Is there a bond in the 9iφ state of LiH³⁺?

An electron in ℝ³ has H = −½Δ − 3/r_A − 1/r_B in atomic units, with A and B fixed R apart. In ξ = (r_A+r_B)/R and η = (r_B−r_A)/R, the level that becomes 9i in the united atom, 9iφ, has axial angular momentum m = 3, 2 nodes in ξ and 3 nodes in η. With its energy E(R), does W = E + 3/R have a well, or dip under its limit at infinite R?

Bounds are rounded outwards (lower ones down, upper ones up), with distances after "good to" rounded up. The percentage and the limit on t come from the printed numbers, and are rounded down.

6fφ, 7gφ, 8hφ and 9iφ never cross, so at large R they end at −1/8 (n = 6 on A), −9/98 (n = 7 on A), −9/128 (n = 8 on A) and −1/18 (n = 9 on A), 9iφ with parabolic numbers n₁ = 2, n₂ = 3. There W ≈ −1/18 + 2/R − 9/(2R²) + 333/R³ (uncertified), which repels at long range through the charges 1 and 2 of the fragments.

With E = −2p²/R², 2r_Ar_B(H−E) is the sum of X = −∂(ξ²−1)∂ + 9/(ξ²−1) + p²(ξ²−1) − 4Rξ on ξ > 1 and Y = −∂(1−η²)∂ + 9/(1−η²) + p²(1−η²) − 2Rη on |η| < 1. X's third eigenvalue α and Y's fourth β grow with p and cancel at the level, so 9iφ lies above a trial energy exactly when α + β > 0 there. On Laguerre and Legendre series, X and Y are diagonal plus a sum of squares. Dropping the squares beyond a cut gives exact floors under α and β, and zeroing the coefficients beyond it gives ceilings. At R = 250, cuts at N Laguerre and L Legendre terms give:
N | L | W ≥ | W ≤ | above −1/18?
4 | 21 | −0.08788 | −0.03994 | undecided
4 | 24 | −0.06742 | −0.04406 | undecided
4 | 27 | −0.05223 | −0.04649 | yes
4 | 30 | −0.04876 | −0.04740 | yes
4 | 33 | −0.04778 | −0.04758 | yes
5 | 36 | −0.04762 | −0.04760 | yes

By the virial theorem the product RE falls as R grows, with slope −⟨−½Δ⟩. So a floor under E at R keeps W ≥ −1/18 inwards as far as (RE + 3)/(−1/18). From R = 250:
E(250) ≥ −0.0597, so RW ≥ 250×(−0.0597) + 3 = −11.925, good to 215.
E(215) ≥ −0.0603, so RW ≥ 215×(−0.0603) + 3 = −9.9645, good to 180.
E(180) ≥ −0.0612, so RW ≥ 180×(−0.0612) + 3 = −8.016, good to 145.
E(145) ≥ −0.0626, so RW ≥ 145×(−0.0626) + 3 = −6.077, good to 110.
E(110) ≥ −0.0648, so RW ≥ 110×(−0.0648) + 3 = −4.128, good to 75.
E(75) ≥ −0.0691, so RW ≥ 75×(−0.0691) + 3 = −2.1825, good to 40.
E(40) ≥ −0.08, so RW ≥ 40×(−0.08) + 3 = −0.2, good to 4.
E(4) ≥ −0.0991, so RW ≥ 4×(−0.0991) + 3 = 2.6036, which isn't negative.
These 8 steps (0.1 s) prove W ≥ −1/18 for all R ≤ 250. They exclude neither a well above −1/18 nor one beyond 250. The 2/R alone would allow steps of 2/(1/18) ≈ 36; the first is 35, and the shortest but the last 35.

At R = 250, E ≤ −0.059606 lies at least 0.00405 under −1/18, which is at least 33.7% of the repulsion 3/250. Multiplying both charges by t and dividing R by t multiplies E by t² and the repulsion by t³, so 9iφ would dip under its limit for t < 0.337.